Temple's bound for LiH₃⁵⁺ as an uneven chain

Nuclei 1–4, of charges 1, 1, 3, 1, are fixed on the z axis at 0, 1.2, 3 and 4.8. An electron in ℝ³, at distances r₁, …, r₄ from them, has H = −½Δ − 1/r₁ − 1/r₂ − 3/r₃ − 1/r₄ in atomic units. We enclose its ground energy E from a trial function's mean ⟨H⟩ and variance σ².

Bounds are rounded outwards (lower ones down, upper ones up), and gaps come from the printed numbers. Each basis's ⟨H⟩ and Eckart's numerator are rounded up, and ρ and Eckart's denominator down.

The point group is C∞v, and no two sites are equivalent. The distances, which the sums use unrounded, are
site | to 1 | to 2 | to 3 | to 4 | others' charge/distance, summed | ⟨H⟩ in its 1s orbital
1 | 0 | 1.2 | 3 | 4.8 | 2.04 | −2.37
2 | 1.2 | 0 | 1.8 | 3.6 | 2.78 | −2.98
3 | 3 | 1.8 | 0 | 1.8 | 1.44 | −5.94
4 | 4.8 | 3.6 | 1.8 | 0 | 2.15 | −2.52

The ground state has no node, so the group leaves it unchanged, and all trial functions below are invariant too. If ρ is at most the next level of that symmetry, then ⟨(H−E)(H−ρ)⟩ ≥ 0, so E ≥ ⟨H⟩ − σ²/(ρ − ⟨H⟩) once ⟨H⟩ < ρ. Birman–Schwinger with N Sturmian shells on each of the 4 sites and a bounded tail certifies these floors under the first three such levels:
N | lowest | second | third | time
2 | −8.01 | −3.98 | −3.71 | 20 ms
4 | −6.59 | −3.21 | −2.88 | 20 ms
6 | −6.21 | −3.12 | −2.71 | 30 ms
8 | −6.08 | −3.09 | −2.66 | 40 ms
12 | −6.00 | −3.08 | −2.64 | 0.1 s
20 | −5.961 | −3.076 | −2.623 | 1.0 s
So take ρ = −3.08.

As a first trial function u, add up
4e^(−r₃²) + 10e^(−8r₃²).
With T = −½Δ and V = T − H, normalized u has ⟨T⟩ = 3.45, ⟨V⟩ = 9.14, ‖Tu‖² = 42.36, 2⟨Tu,Vu⟩ = 124.20 and ⟨V²⟩ = 135.66. So ⟨H⟩ is in [−5.69, −5.68] and σ² = ‖Hu‖² − ⟨H⟩² ≈ 42.36 − 124.20 + 135.66 − 32.33, from unrounded integrals, is at most 21.5, which gives E ≥ −5.69 − 21.5/2.6 ≥ −14.0.

Now give each site Gaussians with exponents 0.2×2.5ʲ, j = 0–31 for s, 1–10 for p, 1–6 for d and 2–4 for f, and keep their combinations of that symmetry; the interval integrals take 4.3 s. Temple uses the Ritz vector, and Lehmann's bound is Temple's maximized over the basis, which grows in j or in angular momentum, whichever gives the smaller σ². The split is the percentage of σ² within 0.04 of a site, from 0.04 to 0.4, and beyond 0.4 (uncertified).
basis | size | ⟨H⟩ | σ² ≤ | split | Temple | Lehmann | its gap/(−E)
s, j≤3 | 16 | −5.510 | 20.0 | 38/54/8 | −13.75 | −8.52 | 51%
s, j≤6 | 28 | −5.932 | 15.2 | 87/13/<1 | −11.27 | −7.78 | 31%
s, j≤10 | 44 | −5.945 | 3.06 | 99/1/<1 | −7.02 | −6.66 | 12%
s, j≤15 | 64 | −5.945 | 0.329 | 98/<1/2 | −6.06 | −6.06 | 1.9%
s, j≤20 | 84 | −5.9453 | 0.0405 | 81/2/17 | −5.960 | −5.959 | 0.23%
s, j≤25 | 104 | −5.94533 | 0.0113 | 31/6/63 | −5.9493 | −5.9488 | 0.058%
sp, j≤25 | 144 | −5.94613 | 0.00678 | 50/5/45 | −5.9485 | −5.9483 | 0.036%
spd, j≤25 | 168 | −5.94639 | 0.00364 | 91/1/8 | −5.9477 | −5.9477 | 0.022%
spd, j≤31 | 192 | −5.946394 | 0.000566 | 39/9/52 | −5.94660 | −5.94658 | 0.0031%
spdf, j≤31 | 204 | −5.946396 | 0.000530 | 42/10/48 | −5.94659 | −5.94656 | 0.0028%
In the last row Temple's bound is 0.000530/2.87 ≈ 0.00018 under ⟨H⟩, and beats the Sturmian floor −5.961.

Raising the top exponent from 1907 to 186265 divides σ² by 9.3 and lifts Temple's bound by 0.96, while the unrounded ⟨H⟩ moves by 6×10⁻⁵. A missing cusp costs variance in proportion to (charge × ψ)² at the site. The best ψ has |ψ| = 0.0017 at {1}, |ψ| = 0.032 at {2}, |ψ| = 2.9 at {3} and |ψ| = 0.025 at {4}, which, counting every site, predicts shares of <1%, <1%, 100% and <1%; within 0.04 of the sites, the row s, j≤10 has <1%, <1%, 100% and <1%. In the row s, j≤3, Lehmann's vector cuts Temple's error, measured from −5.946396, 3.0-fold although only 30% of it is the wanted state; 46% is the last row's second Ritz state, at −3.07.

Leaving out some of the 204 functions moves the two unrounded bounds as follows:
left out | ⟨H⟩ rises by | Lehmann falls by
j>10 | 6.1×10⁻⁵ | 0.38
exponents up to 0.5 | 0.0016 | 0.0013
p | 9.9×10⁻⁵ | 0.00013
d | 6.8×10⁻⁵ | 0.00030
f | 2.5×10⁻⁶ | 1.2×10⁻⁵
those on {1} | 7.4×10⁻⁷ | 3.6×10⁻⁶
those on {2} | 9.5×10⁻⁵ | 5.3×10⁻⁵
those on {3} | 1.7 | 1.3
those on {4} | 8.0×10⁻⁵ | 0.00013

With ρ = −3.98 from N = 2, Temple's last gap would be 0.00027 in place of 0.00018. Lehmann's method with two levels under ρ = −2.63 gives E ≥ −5.94654. Its floor for the second level of this symmetry, with the second Ritz value, puts that level in [−3.07423, −3.07380], which is [2.87216, 2.87274] above E. By Eckart's inequality, at most (⟨H⟩ − E)/(ρ − E) ≤ 0.00015/2.86 ≤ 5.3×10⁻⁵ of the last Ritz vector's squared norm lies outside the true state. Altogether −5.94654 ≤ E ≤ −5.946396.